Bounds on ground-state correlations in the Hubbard model on the stub chain at n = 1

Spin-½ electrons move on an infinite one-dimensional lattice with sites A, B and C in each cell. Each cell's bonds, with the far end's cell offset in brackets, are of two types:
  α (backbone): A–B, B–A(1)
  β (stubs): A–C
Coordination numbers are 3 for A, 2 for B, and 1 for C.

  H = −Σ_bonds t T_ij + Σ_sites (U/2) q_i²,

with T_ij = Σ_σ (c†_iσ c_jσ + h.c.) and q_i = n_i − 1. Here t = 1 and U = 8. There is n = 1 electron per site, and e is the ground-state energy per site. What can be proved about ⟨q(A0)²⟩ and ⟨T(A0,C0)⟩ and about other local means, in any ground state averaged over the translations and point symmetries of H? Sites are named by position, so B1 is site B of cell 1.

Bounds and proved ranges are rounded outwards (lower ends down, upper ends up), and a tiny safety margin can shift even round values. Percentages and ratios come from the printed numbers.

Averaging also over spin rotations and the particle–hole symmetry changes none of the means bounded here. The state's expectation values (moments) have the given density, and obey four more kinds of constraint. Minimizing and maximizing a mean over all symmetric moments that do so is a semidefinite program, whose dual certifies the range.

Positivity: ⟨O†O⟩ ≥ 0 for every O on one bond, and for all linear combinations of the following. Operators are taken from windows: those of radius 0 to 3, counted in bonds, around the site B0 hold 1, 3, 7 and 9 sites. The largest supplies c_i; b_i. That of radius 2 supplies S_i; {n_i, n_i²}; c_i c_i; c†_i c_j; c_i c_j; q_i c_j; S_i c_j; c†_i c_j c_j; S_i S_j; S_i c_l; q_i c_l. Here a pair i, j is a bond; l is two bonds from i; b_iσ = (2n_i,−σ − 1)c_iσ; S is the spin. Adjoints and all spin components are included. Positivity is also imposed for all O on the sites B0 A1 B1 C1. These involve 748 moments and give e ≥ −0.3199.

Energy: a ground state lies below every trial state. Uncorrelated sites, filled at random so as to minimize just the on-site terms, have energy 0. A Hartree–Fock state (local spins up to 0.48, a net spin of 0.17 per site) gives e ≤ −0.2447. A matrix-product state of bond dimension 16 gives e ≤ −0.3066, with Sᶻ = 1/2 per cell. So the moments' energy is held below −0.3066.

Stationarity: ⟨[H, O]⟩ = 0 for every number-conserving O. A search among O of low degree gave 27 independent equations with no new moments, raising the bound to −0.3183. Of four simple examples, the three most violated without stationarity follow. We write P_ij = c†_i↑ c†_i↓ c_j↓ c_j↑ + h.c., X_ij = Σ_σ (c†_iσ c_jσ + h.c.)(n_i,−σ − ½), Y_ij = Σ_σ (c†_iσ c_jσ + h.c.)(n_i,−σ − n_j,−σ)², S_ij = ½ c†_i σ c_j + h.c. (σ being the Pauli matrices) and R_kij = c†_k↑ c†_k↓ (c_i↓ c_j↑ + c_j↓ c_i↑) + h.c.
O = Σ_σ (n_i,−σ − ½) c†_iσ c_jσ − h.c., with i = A0, j = C0, gives after merging equivalent terms
  −1 + 2⟨q(A0)²⟩ − ⟨q(A0) q(C0)⟩ + 4⟨S(A0)·S(C0)⟩ + 2⟨P(A0,C0)⟩ + 4⟨Y(A0,C0)⟩ − ⟨q(A0) T(B0,C0)⟩ + 4⟨S(A0)·S(B0,C0)⟩ + 2⟨R(A0,B0,C0)⟩ = 0.
From the best trial state's unrounded means these terms are about −1.000, 0.198, 0.037, −1.724, 0.073, 2.478, 0.066, −0.260 and 0.132, which cancel to three decimals. Without stationarity, the moments found at the lowest and highest ⟨q(A0)²⟩ make it −0.62 and 0.55.
O = Σ_σ (n_i,−σ − ½) c†_iσ c_jσ − h.c., with i = A1, j = B1, gives after merging equivalent terms
  −1 + 2⟨q(A1)²⟩ − ⟨q(A1) q(B1)⟩ + 4⟨S(A1)·S(B1)⟩ + 2⟨P(A1,B1)⟩ + 4⟨Y(A1,B1)⟩ + ⟨X(A1,A2)⟩ − 0.5⟨q(A1) T(B1,C1)⟩ + 2⟨S(A1)·S(B1,C1)⟩ + ⟨R(A1,B1,C1)⟩ − 0.5⟨q(A1) T(B0,B1)⟩ + 2⟨S(A1)·S(B0,B1)⟩ + ⟨R(A1,B0,B1)⟩ = 0.
From the best trial state's unrounded means these terms are about −1.00, 0.20, 0.03, −1.26, 0.06, 2.01, 0.02, 0.03, −0.13, 0.07, 0.03, −0.12 and 0.06, which cancel to two decimals. Without stationarity, the moments found at the lowest and highest ⟨q(A0)²⟩ make it −0.61 and 0.52.
O = Σ_σ (n_i,−σ − ½) c†_iσ c_jσ − h.c., with i = C0, j = A0, gives after merging equivalent terms
  −1 + 2⟨q(C0)²⟩ − ⟨q(A0) q(C0)⟩ + 4⟨S(A0)·S(C0)⟩ + 2⟨P(A0,C0)⟩ + 4⟨Y(A0,C0)⟩ + 2⟨X(C0,B0)⟩ = 0.
From the best trial state's unrounded means these terms are about −1.000, 0.080, 0.037, −1.724, 0.073, 2.478 and 0.056, which cancel to three decimals. Without stationarity, the moments found at the lowest and highest ⟨q(A0)²⟩ make it −0.55 and 0.49.

Stability: the state is a ground state of H − μN for some chemical potential μ, so ⟨O†[H − μN, O]⟩ ≥ 0. This is imposed for linear combinations of one-site operators from the window of radius 2. Particle–hole symmetry allows μ = 0, so they may add or remove particles. For Hermitian O it is the sum rule ⟨[O, [H, O]]⟩ ≥ 0:
  O = q(A0) gives 2⟨T(A0,B0)⟩ + ⟨T(A0,C0)⟩ ≥ 0.

The table has the proved ranges as constraints are added, and then as some are weakened again.
constraints | ⟨q(A0)²⟩ | ⟨T(A0,C0)⟩ | seconds
single bonds and energy | 0.0070 to 0.4598 | −0.627 to 1.972 | <0.1
positivity and energy | 0.0670 to 0.1488 | 0.354 to 0.875 | 3
+ stationarity | 0.0938 to 0.1188 | 0.426 to 0.766 | 3
+ stability | 0.0938 to 0.1188 | 0.426 to 0.766 | 3
all four, with the mean-field ceiling −0.2447 | 0.0715 to 0.1640 | 0.074 to 0.896 | 4
no energy ceiling | 0.0000 to 0.1895 | −0.001 to 0.901 | 4
no energy ceiling and no stability | 0.0000 to 1.0000 | −1.044 to 1.043 | 3
For ⟨q(A0)²⟩, stationarity narrows the range by 69%. With no ceiling it is 7.6 times as wide, and there stability cuts 81% of the range. For ⟨T(A0,C0)⟩, stationarity narrows the range by 35%. With no ceiling it is 2.7 times as wide, and there stability cuts 57% of the range.

With all constraints, the proved ranges are these, beside uncertified values.
mean | bonds apart | proved range | best trial state | mean field
⟨q(A0)²⟩ | 0 | 0.0938 to 0.1188 | 0.0990 | 0.0869
⟨q(C0)²⟩ | 0 | 0.026 to 0.050 | 0.040 | 0.030
⟨q(B0)²⟩ | 0 | 0.057 to 0.092 | 0.066 | 0.059
⟨T(A0,C0)⟩ | 1 | 0.426 to 0.766 | 0.649 | 0.484
⟨T(A0,B0)⟩ | 1 | 0.486 to 0.677 | 0.545 | 0.477
⟨S(A0)·S(B0)⟩ | 1 | −0.407 to −0.224 | −0.314 | −0.235
⟨S(A0)·S(C0)⟩ | 1 | −0.553 to −0.198 | −0.431 | −0.242
⟨S(A0)·S(A1)⟩ | 2 | −0.099 to 0.206 | 0.106 | 0.207
⟨S(B0)·S(B1)⟩ | 2 | 0.018 to 0.226 | 0.177 | 0.221
⟨q(A0) q(B0)⟩ | 1 | −0.042 to −0.025 | −0.030 | −0.028
⟨q(A0) q(C0)⟩ | 1 | −0.044 to −0.023 | −0.037 | −0.029
⟨q(B0) q(B1)⟩ | 2 | −0.021 to 0.018 | −0.001 | −0.0004
⟨q(B0) q(C0)⟩ | 2 | −0.007 to 0.005 | −0.002 | −0.0004
⟨q(A0) q(A1)⟩ | 2 | −0.025 to 0.023 | −0.001 | −0.0004
⟨P(A0,C0)⟩ | 1 | 0.023 to 0.044 | 0.037 | 0.029
⟨P(A0,B0)⟩ | 1 | 0.025 to 0.041 | 0.030 | 0.028

The sign of the spin correlation is antiferromagnetic for ⟨S(A0)·S(B0)⟩ and ⟨S(A0)·S(C0)⟩, and ferromagnetic for ⟨S(B0)·S(B1)⟩, and left open for ⟨S(A0)·S(A1)⟩. The ranges prove, for instance, ⟨q(A0)²⟩ > ⟨q(C0)²⟩, ⟨q(A0)²⟩ > ⟨q(B0)²⟩ and ⟨q(B0)²⟩ > ⟨q(C0)²⟩. They exclude the mean-field value of ⟨q(A0)²⟩, ⟨T(A0,B0)⟩ and ⟨S(A0)·S(A1)⟩. The energy itself is known to 3.8% of the 0.3066 gained over the uncorrelated sites: −0.3183 ≤ e ≤ −0.3066.